Weighted Anderson clusters for a spin-½ Heisenberg strip with three sites and one square per cell

Each cell n ∈ ℤ has spins aₙ, bₙ and cₙ of length ½ (ħ = 1), and

H = Σₙ [1.5 (aₙ·bₙ + cₙ·aₙ₊₁) + aₙ·aₙ₊₁ + bₙ·cₙ].

Bound the ground-state energy per cell, e, by sharing each coupling among its copies in a finite cluster, equally and then optimally.

Gaps and percentage ranges come from the printed, rounded bounds, and the ranges are rounded outwards (lower ends down, upper ends up).

If the translates of K add up to H, then e is at least K's lowest level. All bounds are verified and rounded outwards. On the consecutive sites a₁, b₁, c₁, a₂ (written a₁…a₂), equal shares give

K = (3/2) (a₁·b₁ + c₁·a₂) + a₁·a₂ + b₁·c₁.

For total spin 0, with a₁ + b₁ of length 0 or 1, the matrix is [[−9/4, √3/2], [√3/2, −1/4]]. The sectors of K begin at −(5 + 2√7)/4 ≈ −2.573 for total spin 0 (2 multiplets), −1.25 for 1 (3) and 1.25 for 2 (1). So e ≥ −2.573.

On a₁…b₂, equal shares give

K = (3/4) (a₁·b₁ + a₂·b₂) + (3/2) c₁·a₂ + a₁·a₂ + b₁·c₁.

The sectors of K begin at −2.2201 for total spin ½ (5 multiplets), −1.209 for 3/2 (4) and 1.25 for 5/2 (1). So e ≥ −2.221.

The lowest multiplet has ⟨a₁·b₁⟩ = −0.52 and ⟨a₂·b₂⟩ = −0.25. To first order, moving part of a positive coupling to a copy with a higher mean raises the level. Optimizing and rounding gives

K = 0.5 a₁·b₁ + a₂·b₂ + 1.5 c₁·a₂ + a₁·a₂ + b₁·c₁.

The sectors of K begin at −2.1762 for total spin ½, −1.285 for 3/2 and 1.25 for 5/2. So e ≥ −2.177. This cluster's −2.173 in the table below uses the shares before rounding.

Matrix-product states of bond dimension χ give e ≤ −1.838 (χ = 2), −1.940 (χ = 4), −1.956 (χ = 8) and −1.959 (χ = 16 to 48). For 14 of the 28 clusters tried, picked by their results, the table has the lower bound with equal shares, that level's total spin, and the bound with optimized shares. A gap is the distance to −1.959 as a fraction of |e| ≈ 1.959.

cluster | spins | states | equal shares | total spin | gap | optimized | gap | time
a₁…a₂ | 4 | 16 | −2.573 | 0 | 31% | −2.573 | 31% | 0.01 s
a₁…b₂ | 5 | 32 | −2.221 | ½ | 13% | −2.173 | 11% | 0.01 s
c₁…b₃ | 6 | 64 | −2.233 | 0 | 14% | −2.173 | 11% | 0.02 s
a₁…a₃ | 7 | 128 | −2.170 | ½ | 11% | −2.046 | 4.4% | 0.04 s
a₁…b₃ | 8 | 256 | −2.145 | 0 | 9.5% | −2.046 | 4.4% | 0.1 s
a₁…c₃ | 9 | 512 | −2.122 | ½ | 8.3% | −2.023 | 3.3% | 0.1 s
a₁…a₄ | 10 | 1024 | −2.151 | 0 | 9.8% | −2.017 | 3.0% | 0.2 s
a₁…b₄ | 11 | 2048 | −2.064 | ½ | 5.4% | −2.001 | 2.1% | 0.4 s
b₁…c₄ | 11 | 2048 | −2.033 | ½ | 3.8% | −2.009 | 2.6% | 0.2 s
c₁…a₅ | 11 | 2048 | −2.064 | ½ | 5.4% | −2.001 | 2.1% | 0.4 s
c₁…b₅ | 12 | 4096 | −2.067 | 0 | 5.5% | −2.001 | 2.1% | 0.6 s
a₁…a₅ | 13 | 8192 | −2.078 | ½ | 6.1% | −1.988 | 1.5% | 0.5 s
b₁…b₅ | 13 | 8192 | −2.030 | ½ | 3.6% | −1.993 | 1.7% | 0.8 s
a₁…b₅ | 14 | 16384 | −2.061 | 0 | 5.2% | −1.988 | 1.5% | 4 s

So −1.988 ≤ e ≤ −1.959. The lower bound comes from the row a₁…a₅, whose shares are listed below. Optimized, a₁…c₃ already beats the −2.030 of 13 spins with equal shares. On a₁…b₄ optimizing gains 0.063. With the rest kept equal, reweighting aₙ·bₙ and cₙ·aₙ₊₁ alone recovers 71% of the unrounded gain; aₙ·aₙ₊₁ and bₙ·cₙ alone, 32% (separate gains need not add up).

On a₁…a₅, the rounded shares below, listed from left to right, prove e ≥ −1.988. At the optimum, some state of the lowest level gives all copies of a term one mean. The means are uncertified.

term | copies' means at equal shares | new shares | common mean at the optimum | trial state
aₙ·bₙ | −0.62, −0.38, −0.43, −0.48 | 0.02, 0.44, 0.67, 0.37 | −0.428 | −0.427
cₙ·aₙ₊₁ | −0.48, −0.43, −0.38, −0.62 | 0.37, 0.67, 0.44, 0.02 | −0.428 | −0.427
aₙ·aₙ₊₁ | −0.28, −0.21, −0.21, −0.28 | 0.14, 0.36, 0.36, 0.14 | −0.242 | −0.228
bₙ·cₙ | −0.35, −0.47, −0.47, −0.35 | 0.1, 0.4, 0.4, 0.1 | −0.463 | −0.452

The classical energy is −1.25, so fluctuations deepen it by 56.7 to 59.1%. Linear spin-wave theory gives −1.8727, above [−1.988, −1.959].

With coupling J on aₙ·aₙ₊₁ and bₙ·cₙ, the cluster a₁…b₂ has these rounded best shares. The upper bounds use χ ≤ 16.

J | equal-share bound | shares of aₙ·bₙ | e ≥ | e ≤
0.25 | −1.800 | 0.25, 1.25 | −1.627 | −1.574
0.5 | −1.881 | 0.25, 1.25 | −1.767 | −1.674
1.5 | −2.739 | 0.5, 1 | −2.714 | −2.346
2 | −3.358 | 0.5, 1 | −3.342 | −2.808